Four strictly correlated dipoles in a row of three model atoms

On a continuous line, the density ρ is a sum of normalized peaks, with weights 1.5 for exp(−2|x|), 0.5 for exp(−2|x − 4|) and 2 for exp(−3|x − 9|). Pairs at distance d repel with w = 1/d³. V is the least mean repulsion of any plan, a joint distribution of the four positions with density ρ.

Bounds on the repulsion are rounded outwards (lower ones down, upper ones up), but the terms of a sum to the nearest. Gaps come from the printed numbers.

Let N(x) be the mean number to the left of x. For falling, convex w, Seidl's plan is optimal (Colombo, De Pascale and Di Marino): draw t uniformly from (0, 1), and put the dipoles where N(x) = t, t + 1, t + 2 and t + 3. It keeps the count in every interval as steady as whole numbers allow. Here the dipoles' territories meet at x = 0.20, 6.72 and 9.00.

To bound its energy, cut t into K equal slices. Since w is convex, a pair's mean repulsion in a slice is at least w at its mean distance (Jensen), and at most the chord of w there, drawn across all distances that the positions' ranges allow (w at the least, if they are unbounded). For K = 5, with the chords from unrounded positions:
t | ranges of the positions | mean positions | repulsion ≥ | ≤
0 to 0.2 | −∞ to −0.66, 0.20 to 0.46, 6.72 to 8.46, 9.00 to 9.07 | −1.161, 0.319, 8.135, 9.036 | 0.308 + 0.001 + 0.001 + 0.002 + 0.002 + 1.367 ≥ 1.68 | 6.76
0.2 to 0.4 | −0.66 to −0.31, 0.46 to 1.00, 8.46 to 8.69, 9.07 to 9.17 | −0.4678, 0.6824, 8.5923, 9.1200 | 0.657 + 0.001 + 0.001 + 0.002 + 0.002 + 6.805 ≥ 7.46 | 12.63
0.4 to 0.6 | −0.31 to −0.11, 1.00 to 3.54, 8.69 to 8.83, 9.17 to 9.31 | −0.2062, 2.2747, 8.7667, 9.2333 | 0.065 + 0.001 + 0.001 + 0.004 + 0.003 + 9.844 ≥ 9.91 | 15.95
0.6 to 0.8 | −0.11 to 0.03, 3.54 to 4.11, 8.83 to 8.93, 9.31 to 9.54 | −0.0361, 3.8686, 8.8800, 9.4077 | 0.017 + 0.001 + 0.001 + 0.008 + 0.006 + 6.805 ≥ 6.83 | 11.31
0.8 to 1 | 0.03 to 0.20, 4.11 to 6.72, 8.93 to 9.00, 9.54 to ∞ | 0.114, 4.608, 8.964, 9.870 | 0.011 + 0.001 + 0.001 + 0.012 + 0.007 + 1.345 ≥ 1.37 | 6.57

Averaging over the slices, with the last upper bound standing for V in gap/V:
K | V ≥ | V ≤ | gap/V | time
1 | 3.44 | no bound | – | 0.01 s
2 | 3.59 | 80.97 | 1321% | 0.01 s
5 | 5.450 | 10.644 | 89% | 0.03 s
20 | 5.827 | 6.114 | 4.9% | 0.1 s
100 | 5.8550 | 5.8673 | 0.21% | 0.5 s
500 | 5.85635 | 5.85691 | 0.0096% | 3 s

The dual certificate is the Kantorovich potential u, whose slope at x is the leftward force from the other dipoles when one is at x. With u(−∞) = 0, uncertified and from unrounded positions:
x | ρ | N(x) | the others | u′ | u
−2 | 0.027 | 0.014 | 0.2, 7.6, 9.0 | 0.12 | 0.09
−1 | 0.20 | 0.102 | 0.3, 8.2, 9.0 | 1.00 | 0.50
0 | 1.5 | 0.750 | 4.0, 8.9, 9.5 | 0.01 | 1.68
1 | 0.20 | 1.399 | −0.3, 8.7, 9.2 | −1.00 | 0.51
2 | 0.037 | 1.491 | −0.2, 8.8, 9.2 | −0.12 | 0.11
3 | 0.071 | 1.532 | −0.2, 8.8, 9.3 | −0.03 | 0.05
4 | 0.50 | 1.750 | 0.0, 8.9, 9.5 | −0.003 | 0.03
5 | 0.068 | 1.966 | 0.2, 9.0, 10.1 | 0.01 | 0.04
6 | 0.0095 | 1.996 | 0.2, 9.0, 10.8 | 0.04 | 0.06
7 | 0.0087 | 2.002 | −3.0, 0.2, 9.0 | 0.19 | 0.15
8 | 0.15 | 2.050 | −1.4, 0.3, 9.0 | 2.80 | 1.00
9 | 3.0 | 3.000 | 0.2, 6.7, 12.8 | −0.10 | 27.16
10 | 0.15 | 3.950 | 0.2, 4.8, 9.0 | −2.81 | 0.99

Moving the peaks, with their shapes fixed (K = 200):
centres | V ≥ | V ≤
0, 2, 4.5 | 6.1333 | 6.1365
0, 3, 6.75 | 5.8987 | 5.9019
0, 6, 13.5 | 5.8391 | 5.8425
0, 8, 18 | 5.8356 | 5.8390